Raising a lower bound with T1 and T2 operators, a few at a time: one C–C π bond and one C–H σ bond of oxirene

Oxirene (C₂H₂O, SMILES C1=CO1, with its heavy atoms numbered from the left). Bond lengths in Å: C1–C2 1.27; C1–H4 1.05. We keep 4 electrons in 7 localized RHF/cc-pVDZ orbitals, and freeze the other 18. Filled in the mean field: 1 = σ(C1–H4), 2 = π(C1–C2). Empty: 3 = π*(C1–C2), 4 = σ*(C1–H4), 5 = outer π(C1–C2), 6 = outer σ(C1–H4), 7 = outer π(C1–H4). Outer orbitals lie beyond the valence shells.

Let a_p and b_p remove an up and a down electron from orbital p, and E_pq = a_p†a_q + b_p†b_q. Then H = Σ h_pq E_pq + ½ Σ (pq|rs) (E_pq E_rs − δ_qr E_ps) is defined by these rounded integrals, with h_pq = h_qp and (pq|rs) = (qp|rs) = (rs|pq). Any others are set to zero. That can drop small repulsion integrals, apart from their mean field, which we add to h. With that and the rounding, this H is only a model of the active space. Energies are in millihartree.
h11 = −2227, h22 = −1634, h33 = −1372, h44 = −1251, h55 = −840, h66 = −809, h77 = −496, h14 = −182, h16 = 184, h23 = −233, h25 = 183, h27 = −94, h35 = 42, h37 = −222, h46 = 32, h57 = 32
(11|11) = 716, (11|22) = 375, (11|33) = 407, (11|44) = 661, (11|55) = 422, (11|66) = 499, (11|77) = 544, (22|22) = 478, (22|33) = 480, (22|44) = 363, (22|55) = 388, (22|66) = 353, (22|77) = 408, (33|33) = 508, (33|44) = 391, (33|55) = 394, (33|66) = 360, (33|77) = 423, (44|44) = 671, (44|55) = 410, (44|66) = 467, (44|77) = 500, (55|55) = 392, (55|66) = 369, (55|77) = 405, (66|66) = 412, (66|77) = 425, (77|77) = 497
(12|12) = 20, (13|13) = 34, (14|14) = 153, (15|15) = 21, (16|16) = 79, (17|17) = 77, (23|23) = 141, (25|25) = 60, (26|26) = 28, (27|27) = 38, (34|34) = 21, (35|35) = 47, (36|36) = 15, (37|37) = 57, (46|46) = 28, (47|47) = 26, (56|56) = 32, (57|57) = 29, (67|67) = 17
(11|14) = 24, (11|16) = −149, (11|23) = 129, (11|25) = −47, (11|27) = 63, (11|35) = −37, (11|37) = 113, (11|46) = 18, (11|57) = 66, (22|14) = 79, (22|16) = −17, (22|25) = −89, (22|35) = −38, (22|46) = 19, (33|14) = 90, (33|16) = −28, (33|25) = −95, (33|27) = 26, (33|35) = −42, (33|46) = 16, (44|16) = −122, (44|23) = 121, (44|25) = −54, (44|27) = 52, (44|35) = −45, (44|37) = 96, (44|46) = 18, (44|57) = 60, (55|14) = 51, (55|16) = −28, (55|23) = 73, (55|25) = −58, (55|35) = −40, (55|37) = 33, (55|57) = 20, (66|14) = 15, (66|16) = −68, (66|23) = 76, (66|25) = −31, (66|27) = 19, (66|35) = −17, (66|37) = 51, (66|46) = 21, (66|57) = 35, (77|14) = 44, (77|16) = −74, (77|23) = 81, (77|25) = −52, (77|27) = 32, (77|35) = −27, (77|37) = 64, (77|46) = 19, (77|57) = 48
(12|13) = 25, (12|17) = 33, (12|34) = 18, (13|17) = 43, (13|24) = 17, (13|26) = 17, (13|34) = 24, (13|47) = 16, (13|56) = 17, (14|23) = 38, (14|25) = −44, (14|35) = −43, (14|37) = 16, (14|46) = −27, (14|57) = −25, (15|17) = 23, (16|23) = −21, (16|27) = −23, (16|37) = −31, (16|57) = −17, (17|24) = 17, (17|34) = 24, (17|45) = −22, (17|56) = 15, (17|67) = −19, (23|25) = −15, (23|35) = −47, (23|37) = 69, (23|57) = 16, (24|34) = 15, (25|35) = 36, (26|36) = 15, (26|56) = 23, (27|37) = 20, (34|47) = 18, (35|37) = −16, (36|56) = 15, (37|57) = 16

E₀ is the lowest energy of this finite-basis H for 4 electrons with total spin 0. ⟨H⟩ is linear in the moments γ_pq = ⟨E_pq⟩ and Γ(pq|rs) = ⟨E_pq E_rs⟩ − δ_qr γ_ps, the spin-free one- and two-electron reduced density matrices (RDMs). As H is real, we can take the state to be real, with γ_pq = γ_qp and Γ(pq|rs) = Γ(rs|pq) = Γ(qp|sr). Minimizing ⟨H⟩ over all values of the moments that meet a chosen set of necessary conditions is a semidefinite program, and gives a lower bound (the variational 2-RDM method, or bootstrap).

Our operators are the excitations E_pq, the triplet excitations M_pq = √6 b_p†a_q, the singlet pairs S_pq = b_q a_p + b_p a_q, the triplet pairs T_pq = √6 a_q a_p, the hole pairs S† and T†, and c_p = √2 a_p and c†. The square roots only clear fractions. Averaging a state over all directions of its spin leaves γ and Γ unchanged, so we always do so, for trial states too. Then γ and Γ determine the averages of our operators' products, through ⟨a_p†a_q⟩ = γ_pq/2, ⟨a_p†b_r†b_s a_q⟩ = [2Γ(pq|rs) + Γ(ps|rq)]/6 and ⟨a_p†a_r†a_s a_q⟩ = [Γ(pq|rs) − Γ(ps|rq)]/6, and the same with a and b exchanged.

The N-representability conditions that we impose are:
- Sum rules, two for the number of electrons and one for the total spin: Σ γ_pp = 4, Σ_r Γ(pq|rr) = 3γ_pq and Σ_r Γ(pr|rq) = 0.
- The square O†O has ⟨O†O⟩ ≥ 0 for every real combination O of the operators in a chosen basis, so that their moment matrix ⟨A†B⟩ is positive semidefinite. It has a block for each type of operator, and the constant 1 counts as type E. Complete blocks give the P (S, T), Q (S†, T†) and G (E, M) conditions.

For a cubic operator O, the three-body terms cancel in the anticommutator {O†, O} = O†O + OO†, which we take as its square. So ⟨{O†, O}⟩ ≥ 0 is one more condition on the same moments (Erdahl). Cubic operators in the basis get blocks of their own, with entries ⟨{A†, B}⟩. The blocks Ec and Ma hold the products E_pq c_r (spin 1/2) and M_pq a_r (spin 3/2), and if complete they give the T2 condition. Sc and Ta hold S_pq c_r (spin 1/2) and T_pq a_r (spin 3/2), and give T1. Not all are independent, as S_pq c_r + S_qr c_p + S_rp c_q = 0. As in the T2′ condition, block Ec can also take linear operators L′ and L″, through ⟨(O + L′)†(O + L′) + (O + L″)(O + L″)†⟩ ≥ 0.

This H is small enough to diagonalize, so we do that first. To make a trial state, we take the main kets of the exact lowest state, and optimize and round their amplitudes. This trial state, which we don't normalize, gives an upper bound. In its kets, pq creates the singlet pair a_p†b_q† + a_q†b_p†, and pp creates a_p†b_p†.
ψ = 1000|11 22⟩ − 204|11 33⟩ − 76|22 44⟩ − 31|22 66⟩ − 28|11 55⟩ − 23|22 77⟩ + 20|12 34⟩ + 20|14 25⟩ − 20|22 33⟩ − 19|22 37⟩ + 17|33 44⟩ + 14|11 27⟩ − 11|11 66⟩ + 11|16 23⟩ − 10|11 25⟩ − 10|13 26⟩ + 10|16 27⟩ − 9|11 77⟩ − 8|17 24⟩ − 8|22 57⟩ + 8|33 66⟩ + 7|11 23⟩ − 7|22 55⟩ − 5|11 37⟩ − 5|14 35⟩ + 5|33 77⟩ − 4|14 23⟩ + 4|22 46⟩ + 3|11 44⟩ − 3|16 37⟩ + 3|44 55⟩ − 2|11 35⟩ − 2|13 47⟩ − 2|14 22⟩ − 2|14 27⟩ + 2|16 22⟩ − 2|16 33⟩ − 2|23 66⟩ + 2|27 33⟩ + 2|33 55⟩ + |11 57⟩ − |14 55⟩ + |17 26⟩ − |27 66⟩ − |33 46⟩ + |33 57⟩ + |37 66⟩
Its energy is U ≈ −5127.437, and its correlation energy, counted from its first ket, is 59. The orbitals hold 1.98, 1.91, 0.08, 0.02, 0.00, 0.00 and 0.00 electrons, each rounded separately. By the gap we mean U minus the lower bound, and by a gain or loss a rise or fall of the lower bound. We also use E₀ to judge our progress and decide when to stop.

We start with every linear and quadratic operator in the basis. The bound is then −5131.06.

At each step we look for single operators or small groups that would rule out the current minimizer, and shortlist them, mainly by cheap estimates that use ψ. We try each candidate by solving again, and keep the one that raises the bound most per operator. Those that we show or work through are picked afterwards: the winner, and a sample that favours large gains and violations. Choices are made before rounding, and ties or very near ties are broken arbitrarily. Gains, losses and computed bounds follow from the rounded gaps, so a very small gain or loss shows as zero. Moments, matrix entries, weights and other diagnostics are each rounded from unrounded values, so they can disagree in the last digits, or show as zero when small. Numbers are computed in floating point unless they are called proved. Proved bounds are rounded outwards, and the windows between them come from the printed numbers, as do percentages. By the minimizer we mean the optimal moments, taken near their analytic centre if they aren't unique.

The dual solution is a certificate: it writes ⟨H⟩ as the bound plus nonnegative terms, such as weighted squares. A term's slack is its value in ψ, so the slacks add up to the gap and show where the bound, or ψ, falls short. In a tight certificate, an operator's square can therefore have a large weight only if the operator nearly annihilates ψ. A certificate's split into squares isn't unique, so squares that we quote in different places can come from different splits.

Step 1. The gap is 3.62. We try 20 candidates, and show 6.
Terms with most slack, taking at most one from each block: the square of E45 − 0.78 E12 + 0.76 E67 + 0.75 E47 + … with weight 65 has 0.5; the square of M44 + 0.95 M33 + 0.84 M55 + 0.82 M22 + … with weight 44 has 0.33.
The off-diagonal moments that lower the minimizer's energy most, relative to ψ, are Γ(14|14) = −0.164 (−0.150 in ψ; coefficient 153 in ⟨H⟩, counting every term with this moment), Γ(23|23) = −0.396 (−0.389 in ψ; coefficient 141 in ⟨H⟩), Γ(25|25) = −0.068 (−0.053 in ψ; coefficient 60 in ⟨H⟩) and Γ(16|16) = −0.072 (−0.062 in ψ; coefficient 79 in ⟨H⟩).
Gains from some candidates: E12c2, E34c2 and E43c2 → 0.00; M23a4, M31a3, M41a4 and M42a3 → 0.22; M23a4, M31a3 and M42a3 → 0.11; M31a4, M41a3, M41a5 and M42a4 → 0.23; S11c3, S14c2, S22c3 and S44c3 → 0.03; S12c3, S12c7, S22c4 and S33c4 → 0.00.
A larger group can help where its members can't. So when progress is slow, we may also add many of a block's operators at once, and repeatedly drop those that the certificate needs least. Of the groups along the way that are small enough for one step (never over 14) and keep over 15% of the gain that the pruning starts with, we take the one that gains most per operator. Blocks that are hardly violated or lack fewer than four operators are left out. A dash means that the operators added gain too little to be worth pruning, or that pruning left no such group. In blocks Ec, Ma and Sc the pruning starts from only 64 of the missing operators.
block | lowest eigenvalue if complete | missing operators | gain from all | group left by pruning | its gain | per operator
Ec | −0.018 | 357 | 3.48 | E11c1, E12c2, E13c3, E14c4, E21c2, E22c1, E33c1, E34c2, E43c2 | 0.38 | 0.042
Ma | −0.016 | 147 | 3.00 | M11a2, M13a4, M14a7, M23a7, M31a4, M32a3, M32a7, M41a3, M41a5, M42a4, M62a6, M71a4 | 0.93 | 0.078
Sc | −0.020 | 147 | 1.59 | S12c4, S22c3, S44c3, S55c3, S66c3, S77c3 | 0.28 | 0.047
We keep M11a2, M13a4, M14a7, M23a7, M31a4, M32a3, M32a7, M41a3, M41a5, M42a4, M62a6 and M71a4.

In tables, O combines the new operators, and perhaps some already in the basis, so that its square has a negative average at the minimizer.

Steps 2 and 3, showing only what we keep:
step | gap | add | O | ⟨{O†, O}⟩ | in ψ | gain
2 | 2.685 | M13a6 | (no short one found with round coefficients and a sizeable violation) | – | – | 0.067
3 | 2.618 | M24a6 | M31a4 + 0.5 M71a4 − 0.05 M41a3 − 0.04 M13a4 + 0.03 M14a7 − 0.02 M24a6 | −0.00093 | 0.0016 | 0.074

If a square averages to −v at the minimizer, forcing it up to zero should raise the bound by about kv²/2, where k is its stiffness. A new operator often gains more than that, since it allows other squares too. One extra solve gives the stiffness of every square: 1/k = gᵀ(∇²Φ)⁻¹g, where g is the gradient of that average with respect to the independent moments, and Φ = −μ Σ log det is the interior-point solver's barrier, summed over the blocks and scalar inequalities, at the central path's point with μ = gap/200.

Step 4. The gap is 2.544. We try 33 candidates, and show 9.
Terms with most slack: the square of E16 − 0.89 E23 + 0.68 E22 − 0.83 + … with weight 120 has 0.25; the square of M36 + 0.77 M67 + 0.46 M76 + 0.45 M17 + … with weight 38 has 0.19.
Off the diagonal, the energy is lowered most by Γ(14|22) = −0.014 (−0.008 in ψ; coefficient 158 in ⟨H⟩), Γ(14|14) = −0.156 (−0.150 in ψ; coefficient 153 in ⟨H⟩), Γ(16|16) = −0.072 (−0.062 in ψ; coefficient 79 in ⟨H⟩) and Γ(23|23) = −0.394 (−0.389 in ψ; coefficient 141 in ⟨H⟩).
add | lowest eigenvector of the enlarged matrix | eigenvalue −v | eigenvector's square in ψ | k | kv²/2 | gain
M11a3, M12a4, M22a3 | 0.5 M11a3 − 0.4 M22a3 − 0.4 M32a3 − 0.4 M11a2 + … | −0.0044 | 0.0052 | 2800 | 0.027 | 0.080
M11a3, M12a4, M61a3 | 0.6 M11a3 − 0.5 M11a2 − 0.4 M32a3 − 0.4 M31a4 + … | −0.0043 | 0.0036 | 4600 | 0.043 | 0.118
M22a3 | 0.5 M71a4 + 0.5 M62a6 − 0.5 M32a3 − 0.3 M22a3 + … | −0.00068 | 0.0014 | 44000 | 0.010 | 0.039
M22a3, M61a3 | 0.6 M11a2 + 0.5 M32a3 − 0.4 M71a4 + 0.3 M22a3 + … | −0.0017 | 0.0016 | 18000 | 0.026 | 0.102
M34a6 | 0.7 M31a4 + 0.7 M71a4 − 0.2 M32a3 − 0.03 M34a6 + … | −0.00026 | 0.00080 | 180000 | 0.006 | 0.020
M41a2 | 0.8 M42a4 − 0.5 M62a6 − 0.3 M41a5 − 0.008 M41a2 + … | −0.00031 | 0.0019 | 92000 | 0.004 | 0.012
M44a5 | 0.5 M32a3 + 0.5 M62a6 − 0.4 M71a4 + 0.1 M44a5 + … | −0.00011 | 0.0011 | 340000 | 0.002 | 0.010
M52a5 | 0.8 M52a5 − 0.4 M62a6 + 0.4 M11a2 − 0.2 M32a3 + … | −0.00057 | 0.00088 | 38000 | 0.006 | 0.019
M61a3 | 0.5 M42a4 − 0.5 M32a3 − 0.4 M11a2 + 0.08 M61a3 + … | −0.00092 | 0.0010 | 57000 | 0.024 | 0.058
We keep M61a3, which takes two electrons from σ(C1–H4) and π*(C1–C2) and puts one into outer σ(C1–H4).

Step 5. The gap is 2.486. We try 32 candidates, and show 7.
add | eigenvector | −v | in ψ | k | kv²/2 | gain
M11a3 | 0.5 M11a2 + 0.5 M31a4 + 0.4 M32a3 − 0.4 M11a3 + … | −0.0020 | 0.0030 | 7400 | 0.015 | 0.038
M11a3, M12a4, M22a3 | 0.6 M11a3 − 0.5 M11a2 − 0.4 M22a3 − 0.4 M32a3 + … | −0.0060 | 0.0046 | 2400 | 0.043 | 0.094
M14a5 | 0.6 M42a4 + 0.4 M71a4 − 0.4 M32a3 + 0.02 M14a5 + … | −0.00042 | 0.0012 | 190000 | 0.017 | 0.034
M22a3 | 0.5 M32a3 + 0.5 M11a2 − 0.5 M71a4 + 0.3 M22a3 + … | −0.00093 | 0.0016 | 23000 | 0.010 | 0.044
M41a2 | 0.7 M42a4 − 0.6 M62a6 − 0.3 M41a5 − 0.006 M41a2 + … | −0.00021 | 0.0016 | 100000 | 0.002 | 0.009
M42a6 | 0.7 M62a6 − 0.5 M42a4 + 0.3 M32a3 + 0.1 M42a6 + … | −0.00023 | 0.0017 | 90000 | 0.002 | 0.013
M72a5 | 0.6 M71a4 − 0.6 M32a3 + 0.2 M72a5 − 0.2 M32a7 + … | −0.00015 | 0.00053 | 310000 | 0.003 | 0.012
We keep M22a3, which takes two electrons from π(C1–C2) and π*(C1–C2) and puts one into π(C1–C2).

Step 6. The gap is 2.442. We try 33 candidates, and show 7.
The minimizer has Γ(55|55) = 0.0025 (0.0016 in ψ). For A = M52a5,
⟨{A†, A}⟩ = 3γ55 − Γ(22|55) − 2Γ(25|52) − 3Γ(55|55) = −0.00038
So O = A has ⟨{O†, O}⟩ = −0.00038, against 0.00068 in ψ.
Adding M52a5 would give the enlarged matrix the lowest eigenvalue −0.00087, whose eigenvector's square has stiffness 38000, which suggests a gain of 0.014. It gains 0.028.
Other candidates:
add | eigenvector | −v | in ψ | k | kv²/2 | gain
M11a3, M12a4 | 0.6 M11a3 − 0.5 M31a4 − 0.4 M11a2 − 0.3 M22a3 + … | −0.0032 | 0.0043 | 5000 | 0.026 | 0.050
M14a5 | 0.6 M42a4 + 0.4 M71a4 − 0.4 M32a3 + 0.02 M14a5 + … | −0.00042 | 0.0012 | 190000 | 0.017 | 0.035
M42a6 | 0.7 M62a6 − 0.5 M42a4 + 0.3 M32a3 + 0.1 M42a6 + … | −0.00020 | 0.0018 | 110000 | 0.002 | 0.011
M71a6 | 0.6 M42a4 − 0.6 M62a6 − 0.3 M71a6 + 0.3 M31a4 + … | −0.00027 | 0.00090 | 110000 | 0.004 | 0.011
M72a3 | 0.6 M11a2 − 0.6 M72a3 + 0.4 M31a4 − 0.3 M42a4 + … | −0.00050 | 0.0010 | 55000 | 0.007 | 0.014
M72a7 | 0.7 M62a6 − 0.5 M11a2 + 0.4 M32a3 + 0.3 M72a7 + … | −0.00019 | 0.00049 | 620000 | 0.011 | 0.028
We keep M14a5, which takes two electrons from σ*(C1–H4) and outer π(C1–C2) and puts one into σ(C1–H4).

Step 7. The gap is 2.407. We try 32 candidates, and show 10.
Slack in each block or other part of the certificate, leaving out any that rounds to zero: E 0.79, M 0.47, S 0.40, S† 0.10, T 0.39, Ma 0.26.
add | eigenvector | −v | in ψ | k | kv²/2 | gain
M11a3, M12a4 | 0.6 M11a3 − 0.5 M31a4 − 0.4 M11a2 − 0.3 M22a3 + … | −0.0031 | 0.0040 | 5400 | 0.026 | 0.059
M11a3, M12a4, M53a5 | 0.5 M11a3 − 0.4 M22a3 − 0.4 M11a2 + 0.4 M53a5 + … | −0.0041 | 0.0033 | 6200 | 0.052 | 0.117
M11a5 | 0.5 M42a4 − 0.5 M62a6 + 0.4 M71a4 + 0.2 M11a5 + … | −0.00034 | 0.0013 | 210000 | 0.012 | 0.025
M23a5 | 0.6 M42a4 − 0.6 M41a5 − 0.3 M62a6 + 0.016 M23a5 + … | −0.00089 | 0.0011 | 94000 | 0.037 | 0.052
M32a5 | 0.6 M42a4 − 0.6 M41a5 − 0.4 M62a6 + 0.07 M32a5 + … | −0.00071 | 0.0011 | 100000 | 0.025 | 0.040
M34a6 | 0.7 M31a4 + 0.6 M71a4 − 0.2 M32a3 − 0.03 M34a6 + … | −0.00025 | 0.00070 | 200000 | 0.006 | 0.019
M52a3 | 0.7 M42a4 − 0.4 M62a6 − 0.4 M41a5 − 0.3 M52a3 + … | −0.00071 | 0.0014 | 77000 | 0.019 | 0.035
M52a7 | 0.7 M42a4 − 0.4 M62a6 − 0.3 M41a5 − 0.1 M52a7 + … | −0.00014 | 0.0013 | 190000 | 0.002 | 0.008
M53a5 | 0.5 M42a4 − 0.4 M53a5 − 0.4 M41a5 − 0.4 M62a6 + … | −0.00059 | 0.0015 | 72000 | 0.013 | 0.028
M72a3 | 0.6 M11a2 − 0.6 M72a3 + 0.4 M31a4 − 0.3 M42a4 + … | −0.00056 | 0.0011 | 46000 | 0.007 | 0.014
We keep M23a5, which takes two electrons from π*(C1–C2) and outer π(C1–C2) and puts one into π(C1–C2).

Step 8. The gap is 2.355. We try 31 candidates, and show 9.
add | eigenvector | −v | in ψ | k | kv²/2 | gain
M11a3, M21a4 | 0.5 M41a5 − 0.5 M42a4 − 0.5 M11a2 − 0.3 M21a4 + … | −0.0023 | 0.0031 | 3500 | 0.009 | 0.059
M21a4 | 0.6 M42a4 − 0.5 M41a5 + 0.4 M11a2 + 0.3 M21a4 + … | −0.0015 | 0.0031 | 3400 | 0.004 | 0.017
M25a7 | 0.6 M42a4 − 0.6 M41a5 − 0.4 M62a6 − 0.005 M25a7 + … | −0.00014 | 0.00085 | 320000 | 0.003 | 0.012
M31a6 | 0.7 M31a4 − 0.5 M31a6 + 0.4 M11a2 + 0.3 M32a3 + … | −0.0011 | 0.0021 | 16000 | 0.010 | 0.019
M41a2 | 0.6 M42a4 − 0.6 M41a5 − 0.3 M62a6 − 0.015 M41a2 + … | −0.00082 | 0.00087 | 99000 | 0.033 | 0.060
M51a4 | 0.7 M31a4 + 0.5 M71a4 + 0.3 M51a4 − 0.3 M41a5 + … | −0.00031 | 0.0010 | 47000 | 0.002 | 0.009
M52a7 | 0.7 M42a4 − 0.5 M41a5 + 0.3 M32a3 − 0.1 M52a7 + … | −0.00020 | 0.00079 | 360000 | 0.007 | 0.016
M53a5 | 0.5 M41a5 − 0.4 M42a4 + 0.4 M53a5 + 0.4 M62a6 + … | −0.00032 | 0.0010 | 110000 | 0.006 | 0.016
M72a7 | 0.5 M11a2 − 0.5 M32a3 − 0.5 M62a6 − 0.3 M72a7 + … | −0.00017 | 0.00018 | 1000000 | 0.014 | 0.030
We keep M41a2, which takes two electrons from σ(C1–H4) and π(C1–C2) and puts one into σ*(C1–H4).

Step 9. The gap is 2.295. We try 31 candidates, and show 7.
add | eigenvector | −v | in ψ | k | kv²/2 | gain
M11a3 | 0.7 M31a4 − 0.4 M11a3 + 0.4 M11a2 + 0.3 M32a3 + … | −0.0013 | 0.0023 | 16000 | 0.014 | 0.037
M11a5 | 0.5 M41a5 − 0.4 M42a4 − 0.4 M11a2 − 0.1 M11a5 + … | −0.00019 | 0.00082 | 310000 | 0.006 | 0.015
M12a4 | 0.7 M31a4 + 0.4 M71a4 + 0.4 M11a2 − 0.04 M12a4 + … | −0.00019 | 0.0011 | 130000 | 0.002 | 0.007
M21a4 | 0.5 M42a4 − 0.5 M41a5 + 0.5 M11a2 + 0.3 M21a4 + … | −0.0014 | 0.0032 | 2900 | 0.003 | 0.012
M41a7 | 0.7 M71a4 − 0.4 M41a7 − 0.3 M32a7 − 0.3 M11a2 + … | −0.00039 | 0.00050 | 120000 | 0.009 | 0.028
M52a7 | 0.7 M42a4 − 0.6 M41a5 + 0.3 M32a3 − 0.2 M52a7 + … | −0.00022 | 0.00066 | 500000 | 0.012 | 0.024
M72a7 | 0.5 M32a3 − 0.5 M11a2 + 0.5 M62a6 + 0.3 M72a7 + … | −0.00014 | 0.00015 | 1000000 | 0.010 | 0.022
We keep M11a3, which takes two electrons from σ(C1–H4) and π*(C1–C2) and puts one into σ(C1–H4).

Step 10. The gap is 2.258. We try 27 candidates, and show 7.
The minimizer has Γ(55|55) = 0.0022 (0.0016 in ψ). For A = M52a5 and B = M11a2,
⟨{A†, A}⟩ = 3γ55 − Γ(22|55) − 2Γ(25|52) − 3Γ(55|55) = −0.00034
⟨{A†, B}⟩ = Γ(11|55) + 2Γ(15|51) = −0.0010, ⟨{B†, B}⟩ = 3γ11 − 3Γ(11|11) − Γ(11|22) − 2Γ(12|21) = 0.011
So O = A + 0.1B has ⟨{O†, O}⟩ = −0.00043, against 0.00080 in ψ.
Adding M52a5 would give eigenvalue −0.00079 and stiffness 34000, so we expect 0.011. It gains 0.022.
Other candidates:
add | eigenvector | −v | in ψ | k | kv²/2 | gain
M11a5 | 0.5 M71a4 − 0.4 M32a3 − 0.4 M41a5 + 0.1 M11a5 + … | −0.00016 | 0.00071 | 370000 | 0.005 | 0.014
M12a4 | 0.5 M11a3 − 0.4 M31a4 − 0.4 M22a3 + 0.1 M12a4 + … | −0.0014 | 0.0032 | 15000 | 0.015 | 0.035
M31a6 | 0.7 M31a4 − 0.4 M31a6 + 0.4 M11a2 + 0.3 M32a3 + … | −0.0011 | 0.0021 | 18000 | 0.011 | 0.021
M51a4 | 0.5 M41a5 − 0.4 M31a4 − 0.4 M42a4 − 0.3 M51a4 + … | −0.00033 | 0.0010 | 46000 | 0.003 | 0.011
M52a7 | 0.6 M42a4 − 0.6 M41a5 + 0.3 M32a3 − 0.2 M52a7 + … | −0.00022 | 0.00066 | 520000 | 0.013 | 0.026
M75a7 | 0.5 M41a5 + 0.5 M71a4 − 0.4 M42a4 + 0.1 M75a7 + … | −0.00010 | 0.00059 | 710000 | 0.004 | 0.012
We keep M12a4, which takes two electrons from π(C1–C2) and σ*(C1–H4) and puts one into σ(C1–H4).

Step 11. The gap is 2.223. We try 25 candidates, and show 8.
add | eigenvector | −v | in ψ | k | kv²/2 | gain
M22a5 | 0.6 M41a5 − 0.5 M42a4 + 0.4 M11a3 + 0.3 M22a5 + … | −0.00053 | 0.0017 | 48000 | 0.007 | 0.022
M33a5 | 0.5 M11a3 + 0.4 M41a5 − 0.4 M22a3 − 0.3 M33a5 + … | −0.00062 | 0.0027 | 32000 | 0.006 | 0.017
M41a7 | 0.6 M71a4 − 0.4 M41a7 − 0.4 M11a2 − 0.3 M32a7 + … | −0.00044 | 0.00057 | 110000 | 0.011 | 0.031
M42a6 | 0.5 M42a4 − 0.5 M41a5 − 0.5 M62a6 − 0.2 M42a6 + … | −0.00037 | 0.0011 | 110000 | 0.008 | 0.026
M53a5 | 0.6 M22a3 − 0.6 M53a5 − 0.4 M11a3 + 0.2 M11a2 + … | −0.0013 | 0.0023 | 19000 | 0.016 | 0.034
M61a5 | 0.6 M41a5 − 0.5 M11a2 + 0.4 M62a6 + 0.1 M61a5 + … | −0.00019 | 0.00083 | 420000 | 0.008 | 0.018
M72a5 | 0.6 M42a4 − 0.5 M41a5 + 0.4 M32a3 − 0.3 M72a5 + … | −0.00023 | 0.00072 | 270000 | 0.007 | 0.019
M75a7 | 0.5 M71a4 + 0.5 M41a5 − 0.4 M42a4 + 0.1 M75a7 + … | −0.00010 | 0.00056 | 680000 | 0.003 | 0.013
We keep M53a5, which takes two electrons from π*(C1–C2) and outer π(C1–C2) and puts one into outer π(C1–C2).

Step 12. The gap is 2.189. We try 27 candidates, and show 7.
Gains from some candidates: M31a6 → 0.023; M41a7 → 0.031; M43a4 → 0.011; M51a4 → 0.011; M52a5 → 0.020; M52a7 → 0.026; M63a6 → 0.009.
We again add many operators at once and prune them. In blocks Ec, Ma and Sc the pruning starts from only 64 of the missing operators.
block | lowest eigenvalue if complete | missing operators | gain from all | group left by pruning | its gain | per operator
Ec | −0.0087 | 357 | 2.054 | – | – | –
Ma | −0.0064 | 125 | 1.569 | M31a6, M51a6, M52a3, M52a5, M52a7, M61a5, M61a7, M71a6, M72a5 | 0.410 | 0.046
Sc | −0.0077 | 147 | 0.601 | S11c6, S22c6, S37c6, S44c6, S55c6, S57c6, S77c6 | 0.086 | 0.012
We keep M31a6, M51a6, M52a3, M52a5, M52a7, M61a5, M61a7, M71a6 and M72a5.

Steps 13 to 17, showing only what we keep:
step | gap | add | O | ⟨{O†, O}⟩ | in ψ | gain
13 | 1.779 | M33a5 | (no short one found with round coefficients and a sizeable violation) | – | – | 0.044
14 | 1.735 | M41a7 | (no short one found with round coefficients and a sizeable violation) | – | – | 0.051
15 | 1.684 | M62a4 | (no short one found with round coefficients and a sizeable violation) | – | – | 0.043
16 | 1.641 | M11a5 | (no short one found with round coefficients and a sizeable violation) | – | – | 0.035
17 | 1.606 | M16a7 | (no short one found with round coefficients and a sizeable violation) | – | – | 0.038

At steps 2 and 13 we also tried adding many operators at once and pruning them, but got no better small group. With 36 operators added, the bound is −5129.005 and the gap is 1.568. We stop here to keep the program small.

To judge what completing one block would gain, we can add up kv²/2 over the negative eigenvectors that it would have at the last minimizer:
block | lowest eigenvalue | Σ kv²/2 | gain
Ma | −0.0075 | 1.1 | 0.948
Sc | −0.0075 | 0.37 | 0.441
Ta | 0.0016 | 0 | 0.000
Completing every cubic block would leave a gap of 0.135.

To see which of the first 16 choices still matter, we take each out of the final basis in turn:
operators | gain when added | loss if removed now
M11a2, M13a4, M14a7, M23a7, M31a4, M32a3, M32a7, M41a3, M41a5, M42a4, M62a6, M71a4 | 0.93 | 1.89
M13a6 | 0.067 | 0.086
M24a6 | 0.074 | 0.054
M61a3 | 0.058 | 0.100
M22a3 | 0.044 | 0.082
M14a5 | 0.035 | 0.191
M23a5 | 0.052 | 0.204
M41a2 | 0.060 | 0.038
M11a3 | 0.037 | 0.102
M12a4 | 0.035 | 0.094
M53a5 | 0.034 | 0.022
M31a6, M51a6, M52a3, M52a5, M52a7, M61a5, M61a7, M71a6, M72a5 | 0.410 | 0.522
M33a5 | 0.044 | 0.077
M41a7 | 0.051 | 0.055
M62a4 | 0.043 | 0.046
M11a5 | 0.035 | 0.039

Call an orbital full if it holds over 1.5 electrons in ψ, empty if under 0.5, and otherwise half-full. This is what the bound loses when a whole class of operators is taken out of the basis, leaving aside the constant and any linear operators:
block | takes electrons from | puts them into | operators | loss
Ma | full, full | full | 1 | 0.131
Ma | empty, full | full | 4 | 0.316
Ma | empty, empty | full | 8 | 0.991
Ma | empty, full | empty | 20 | 1.98
Ma | empty, empty | empty | 2 | 0.104
Ma | full, full | empty | 1 | 0.038

The sum-of-squares certificate for the conditions that we chose, rounded to rational numbers and verified in exact arithmetic, proves E₀ ≥ −5129.006. These are some of its main squares:
weight | operator | slack
137 | E23 + 0.66 E37 − 0.51 E22 + 0.81 + … | 0.17
131 | M71a4 − 0.5 M32a3 − 0.39 M32a7 + 0.34 M51a6 + … | 0.08
95 | M42a4 − 0.64 M72a5 − 0.5 M71a6 − 0.48 M51a6 + … | 0.09
47 | M11a2 − 0.66 M41a5 − 0.52 M62a6 + 0.47 M71a6 + … | 0.07
35 | M52a5 − 0.85 M52a3 + 0.65 M41a5 + 0.44 M62a6 + … | 0.04
26 | M31a4 + 0.65 M62a6 + 0.63 M32a3 + 0.54 M22a3 + … | 0.08
Since M52a3 takes an electron from the nearly empty π*(C1–C2), and its adjoint takes an electron from the nearly empty outer π(C1–C2), both nearly annihilate ψ, and its square averages to only 0.012 there.
Since M31a4 takes an electron from the nearly empty σ*(C1–H4), and its adjoint puts an electron into the nearly full σ(C1–H4), both nearly annihilate ψ, and its square averages to only 0.0061 there.

With the trial state, we have proved −5129.006 ≤ E₀ ≤ −5127.437, a window of 1.569, or 2.7% of ψ's correlation energy. Our earlier diagonalization gave E₀ ≈ −5127.529, so the lower bound is off by 1.477 and the upper by 0.092.